Onsager's bound for 8 line charges in an anisotropic harmonic trap

8 classical line charges (or point vortices) move in a plane, each of charge q = 1. A pair at distance r has the energy −qq′ ln r, and the trap gives each particle (x² + 16y²)/2. Enclose the lowest energy E₀.

Bounds are rounded outwards (lower ones down, upper ones up). Gaps come from the printed bounds.

Onsager's idea is to smear each charge over a disc of radius a. By Newton's theorem that can only lower the repulsions, and it adds the self-energy q²(1/8 − ½ ln a). The result is a charged fluid, whose energy is convex in its density, so it can't lie below the fluid's equilibrium.

The fluid. A uniform ellipse with charge Q = 8 and semi-axes X, Y has the inner field 2Q(x/X, y/Y)/(X + Y). To cancel the trap it needs X(X + Y) = 16 and Y(X + Y) = 1. So (X + Y)² = 17, X = 3.8806 and Y = 0.2425. Its energy is Q²[3/8 − ½ ln((X + Y)/2)] = 64[3/8 − ¼ ln(17/4)] = 0.849.

Smearing also raises a particle's trap energy by (17/8)qa². The two costs are least at a² = (2/17)q, when the disc has the fluid's density, and then total q²(3/8 − ½ ln a). So a = 0.343, and with the unrounded a each particle costs 0.91002. Subtracting 7.280 gives E₀ ≥ −6.431.

The best of 300 numerical descents gives −6.431 ≤ E₀ ≤ −5.936. Smearing adds 0.2353 to each of its second moments Σqx², which the table compares with the fluid's.
axis | fluid's edge | farthest particle | fluid's moment | crystal's | smeared crystal's
x | 3.88 | 2.93 | 30.12 | 28.00 | 28.24
y | 0.24 | 0.00 | 0.1176 | 0 | 0.2353

No two discs overlap in it, so the whole gap is the smeared crystal's energy above the fluid's. Relative to Σq² = 8, the gap is 6.2%. Other shapes, each at its best size, do no better:
smearing | lower bound | gap
hollow rings | −6.818 | 11%
Gaussian clouds | −6.586 | 8.1%